Bounds from closed walks for the mass-imbalanced Hubbard model on a two-dimensional net with hexagons, 8-rings and four sites per cell at n = 1

Spin-½ electrons move on an infinite two-dimensional lattice with sites A, B, C and D in each cell. Each cell's bonds, with the far end's cell offset in brackets, are of four types:
  α: A–C, C–D(1,0), with t↑ = 1, t↓ = 0.6
  β: B–C, with t↑ = 1, t↓ = 0.6
  γ: C–C(1,1), with t↑ = 1, t↓ = 0.6
  δ: B–D, B–A(1,0), with t↑ = 2, t↓ = 1.2
Coordination numbers are 2 for A and D, 3 for B, and 5 for C.

  H = Σ_bonds [−t↑ T↑_ij − t↓ T↓_ij] + Σ_sites U d_i,

with T↑_ij = c†_i↑ c_j↑ + h.c., T↓_ij = c†_i↓ c_j↓ + h.c., n_i = n_i↑ + n_i↓ and d_i = n_i↑ n_i↓. Here U = 12. There is n = 1 electron per site, with any magnetization, and e is the ground-state energy per site. What do closed walks prove about e and ⟨d⟩?

Bounds are rounded outwards (lower ones down, upper ones up). Gaps come from the printed bounds, as does the percentage after “at least”, which is rounded down.

The Langer–Mattis bound. The lattice is bipartite, so averaging over particle–hole conjugation makes every ⟨n_iσ⟩ = ½. Then b_iσ = (2n_i,−σ − 1)c_iσ has {b, b†} = 1 and ⟨{c, b†}⟩ = 0, so c and b obey Pauli's principle as two orbitals would. Since d = (c†b + b†c)/4 + n_σ/2, H is quadratic in them apart from U/4 per site, and a level ε of the spin-up hopping matrix gives the block [[ε, 1.875], [1.875, 0]] for spin up and 0.6 times that for spin down, with U shared in the ratio of the hoppings. Filling the negative levels gives
  e ≥ 3 − avg √(0.64ε² + 9),
where avg is the mean over that matrix's spectrum. The Fermi sea of the mean hopping in a staggered magnetic field ±Δ has ⟨d_i⟩ = ¼ − m_i², m_i being its staggered shift of ⟨n_i↑⟩. With |U|m² ≥ 2Δm − Δ²/|U|,
  e ≤ 3 + Δ²/12 − avg √(0.64ε² + Δ²).

At wave vector k the levels solve ε⁴ + (2 cos(k₁ + k₂))ε³ − 11ε² + (8 cos k₁ − 16 cos(k₁ + k₂))ε + 8 − 8 cos 2k₁ = 0. Let w count the walks of j steps to each site, weighted by the product of their t. Then Σw², averaged over the start, is M_2j = avg ε^2j.
  From A (and likewise D), by j:
    1: 2 on B(−1,0); 1 on C. Σw² = 5.
    2: 5 on A; 4 on D(−1,0); 2 on C(−1,0); 1 on C(−1,−1), B, D(1,0), C(1,1). Σw² = 49.
    3: 20 on B(−1,0); 9 on C; 4 on C(−2,0), D; 2 on C(−2,−1), A(−1,0), C(0,1), A(1,0), B(1,0); 1 on C(−2,−2), A(−1,−1), B(−1,−1), D(0,−1), A(1,1), B(1,1), D(2,1), C(2,2). Σw² = 541.
    4: 49 on A; 44 on D(−1,0); 30 on C(−1,0); 21 on B; 13 on 3 sites; 8 on B(−2,0); 4 on 9 sites; 2 on 8 sites; 1 on 8 sites. Σw² = 6433.
  From B, by j:
    1: 2 on D, A(1,0); 1 on C. Σw² = 9.
    2: 9 on B; 2 on C(−1,0), C(1,0); 1 on C(−1,−1), A, D(1,0), C(1,1). Σw² = 93.
    3: 20 on D, A(1,0); 13 on C; 4 on B(−1,0), B(1,0); 2 on C(−2,−1), A(−1,0), C(0,−1), C(0,1), D(2,0), C(2,1); 1 on C(−2,−2), A(−1,−1), B(−1,−1), D(0,−1), A(1,1), B(1,1), D(2,1), C(2,2). Σw² = 1033.
    4: 93 on B; 30 on C(−1,0), C(1,0); 21 on A, D(1,0); 17 on C(−1,−1), C(1,1); 8 on D(−1,0), A(2,0); 4 on 10 sites; 2 on 8 sites; 1 on 8 sites. Σw² = 12237.
  From C, by j:
    1: 1 on C(−1,−1), A, B, D(1,0), C(1,1). Σw² = 5.
    2: 5 on C; 2 on B(−1,0), D, A(1,0), B(1,0); 1 on C(−2,−2), A(−1,−1), B(−1,−1), D(0,−1), A(1,1), B(1,1), D(2,1), C(2,2). Σw² = 49.
    3: 13 on B; 9 on 4 sites; 4 on 4 sites; 2 on 8 sites; 1 on 8 sites. Σw² = 597.
    4: 49 on C; 30 on 4 sites; 17 on B(−1,−1), B(1,1); 13 on 6 sites; 8 on 4 sites; 4 on 8 sites; 2 on 8 sites; 1 on 8 sites. Σw² = 8017.
Carried on to j = 6, this gives M_2 = (2 × 5 + 9 + 5)/4 = 6, M_4 = (2 × 49 + 93 + 49)/4 = 60, M_6 = (2 × 541 + 1033 + 597)/4 = 678, M_8 = (2 × 6433 + 12237 + 8017)/4 = 8280, M_10 = 107546 and M_12 = 1468356.

In x = ε², the square root has negative even derivatives and positive odd ones. So Gauss's quadrature overestimates its mean, and Radau's, with an extra node at x = 0, underestimates it.
  One Gauss node, at M_2: e ≥ 3 − √(0.64 × 6 + 9) ≥ −0.5833.
  One Radau node, at M_4/M_2 = 10 with weight M_2²/M_4 = 0.6, and Δ = 5.7: 3 + 2.7075 − (0.4) × 5.7 − (0.6)√(0.64 × 10 + 32.49) gives e ≤ −0.3142.
More nodes are zeros of the orthogonal polynomials P_(j+1) = εP_j − a_j P_(j−1), with a_j = 6, 4, 3.25, 311/52, 54232/12129, ≈3.5442. Numbers marked ≈ are rounded from exact fractions, which the later steps use. An equation with ≈ has rounded coefficients, and the nodes solve the exact one. Each sum is of weight × square root, and its bound is certified from unrounded values.
  Gauss, to M_6: 4x² − 53x + 78 = 0 at 1.68631 and 11.56369; 0.56328 × 3.17478 + 0.43672 × 4.04979 ≈ 3.55691, so e ≥ −0.5570.
  Radau, to M_8, Δ = 5.7: 13x² − 250x + 1031 = 0 at 5.98938 and 13.24139; 0.30165 × 5.70000 + 0.44776 × 6.02687 + 0.25059 × 6.40035 ≈ 6.02186, so e ≤ −0.3143.
  Gauss, to M_10: 933x³ − 22114x² + 129269x − 81348 = 0 at 0.71384, 8.33622 and 14.65198; 0.41615 × 3.07520 + 0.45150 × 3.78618 + 0.13235 × 4.28687 ≈ 3.55657, so e ≥ −0.5566.
  Radau, to M_12, Δ = 5.7: x³ − 27.246x² + 206.71x − 368.27 ≈ 0 at 2.57013, 9.34825 and 15.32782; 0.23023 × 5.70000 + 0.25722 × 5.84251 + 0.42100 × 6.20265 + 0.09155 × 6.50383 ≈ 6.02186, so e ≤ −0.3143.
Walks of 16, 24 or 32 steps give −0.5566 ≤ e ≤ −0.3143, in <0.1 s. By Radau's rule the lower formula is at most −0.5565.

Anderson's bound instead spreads one cell of H − μN over equivalent terms of an operator h on the sites B00 C00 D00 A10 C10 C11, numbered from 1, and takes its lowest level over all particle numbers. Sites are named by position, so B10 is site B of cell (1,0). The best weights, at μ = 6, round to
  h = −1.2 T↓_45 − 0.6 T↓_12 − 0.6 T↓_26 − 0.6 T↓_13 − 1.8 T↓_14 − 2 T↑_45 − T↑_12 − T↑_26 − 0.96 T↑_13 − 3.04 T↑_14 + 0.14 d_3 + 23.86 d_4 + 12 d_1 + 9.14 d_2 + 1.87 d_5 + 0.99 d_6 − 0.07 n_3 − 11.93 n_4 − 6 n_1 − 4.57 n_2 − 0.93 n_5 − 0.5 n_6.
With 0, 1, 2, … electrons the lowest levels are about 0.00, −13.51, −19.83, −24.42, −25.45, −26.18, −26.395, −26.18, −25.46, −24.42, −19.83, −13.51, 0.00. The proved minimum gives e ≥ [−26.3947 + 6 × 4]/4 ≥ −0.5987.
Below, U varies, and the best bounds' gap is relative to |upper bound|.
U | Langer–Mattis | cluster | upper bound | gap
3 | −1.1795 | −1.5132 | −0.9919 | 19%
6 | −0.8791 | −1.0626 | −0.5964 | 47%
12 | −0.5566 | −0.5987 | −0.3143 | 77%
24 | −0.3071 | −0.3034 | −0.1592 | 91%
48 | −0.1583 | −0.1517 | −0.0799 | 90%
The cluster is better at U = 24 and 48. At large U the two formulas tend to −7.68/|U| and −3.84/|U|.

At U = 12, a matrix-product state of bond dimension 120 on independent strips improves the upper bound to −0.3924, so at least 32% of the gap between the two 32-step bounds lies on the upper side. Thus −0.5566 ≤ e ≤ −0.3924. The lower bound comes from walks of 32 steps, by a separate certificate that is not shown. Since e is concave in U with slope ⟨d⟩, the chord to U = 24 gives ⟨d⟩ ≥ (−0.3034 + 0.3924)/12 ≥ 0.007, and that to U = 6 gives ⟨d⟩ ≤ (−0.3924 + 0.8791)/6 ≤ 0.082. Uncertified, the lower formula's slope is 0.036, and the best trial state has 0.029.